Temple's bound with a proved gap for a 10-site piece of the triangular lattice in the Hubbard model

The sites, with one orbital each, lie on a triangular grid:

 1   2   3
   4   5   6   7
         8   9  10

The 17 nearest-neighbour bonds are 1–2–3, 4–5–6–7, 8–9–10, 1–4, 2–4, 2–5, 3–5, 3–6, 5–8, 6–8, 6–9, 7–9 and 7–10. The Hamiltonian is H = −t Σ hᵢⱼ + Σ εᵢnᵢ + U Σ nᵢ↑nᵢ↓, where hᵢⱼ = Σσ (c†ᵢσ cⱼσ + h.c.) hops along a bond. Here t = 1 and U = 2, so energies are in units of t. The site energy εᵢ is −2 on sites 4 and 7, and 0 elsewhere.

With four electrons and total spin 0, this finite lattice model has 825 multiplets, with energies E₀ ≤ E₁ ≤ …. We bound E₀ from both sides, using only products of the Hamiltonian with vectors.

Bounds are rounded outwards: lower ones (including Temple's ρ) down, and upper ones (the mean energies) up. Differences and percentages come from the printed numbers.

Temple's inequality says that a state with mean energy m and variance σ² gives E₀ ≥ m − σ²/(ρ − m), provided that m < ρ ≤ E₁. It follows from ⟨(H − E₀)(H − ρ)⟩ ≥ 0. A Ritz value for E₁ is an upper bound, so it can't serve as ρ. But the repulsion is positive, so no level Eⱼ falls as U grows, and at U = 0 all are known. The one-electron levels are −4.1271, −3.4099, −1.8215, −0.7004, −0.0603, 0.2486, 0.8282, 1.2617, 1.7473 and 2.0334. Listing their occupations from the lowest up, the free singlets begin:

level | occupations | energy
E₀ | 22 | −15.0740
E₁ | 211 | −13.4856
E₂ | 121 | −12.7684
E₃ | 2101 | −12.3645
E₄ | 202 | −11.8972
E₅ | 21001 | −11.7244

So ρ = −13.486 is valid at U = 2. The trial states are Lanczos vectors grown from the free ground singlet, which has Σ⟨nᵢ↑nᵢ↓⟩ = 2×0.0084 + 2×0.0353 + 2×0.0059 + 2×0.2056 + 2×0.0362 = 0.5828, and so m ≈ −15.0740 + 2×0.5828. The tridiagonal matrix begins with −13.91, −6.46, −4.79, −1.19, −1.47 on its diagonal and 1.25, 3.12, 4.27, 6.33 beside it. Lehmann's bound is Temple's for the vector of the same Krylov space that makes it highest. Widths are shares of the 0.247 that m gains in all.

Lanczos steps | m ≥ E₀ | σ² | ρ − m | Temple | width | Lehmann | width
0 | −13.908 | 1.57 | 0.422 | −17.7 | 1535% | −17.7 | 1535%
1 | −14.113 | 0.254 | 0.627 | −14.52 | 165% | −14.47 | 145%
2 | −14.144 | 0.0692 | 0.658 | −14.25 | 43% | −14.223 | 32%
3 | −14.151 | 0.0240 | 0.665 | −14.188 | 15% | −14.176 | 10%
4 | −14.1538 | 0.00765 | 0.6678 | −14.166 | 4.9% | −14.1614 | 3.1%
6 | −14.15482 | 0.000551 | 0.66882 | −14.15565 | 0.34% | −14.15541 | 0.24%
8 | −14.1548846 | 0.000030 | 0.6688846 | −14.154930 | 0.018% | −14.154918 | 0.014%
10 | −14.154888 | 0.0000028 | 0.668888 | −14.154893 | 0.0020% | −14.154892 | 0.0016%

Taking E₀ ≈ −14.154888, after one step the upper bound is off by 0.042 and Temple's by 0.37. The inequality allows the admixed states to sit at ρ, 0.669 above E₀, while their typical excitation energy σ²/(m − E₀) is 0.254/0.042 ≈ 6.0. The numerical E₁ ≈ −12.476 in place of ρ would narrow Temple's last bracket by a factor of 2.51. Temple's last bound is −14.154893, and Lehmann's best gives −14.154892 ≤ E₀ ≤ −14.154888. This singlet is nondegenerate, with the next at least 0.668888 higher.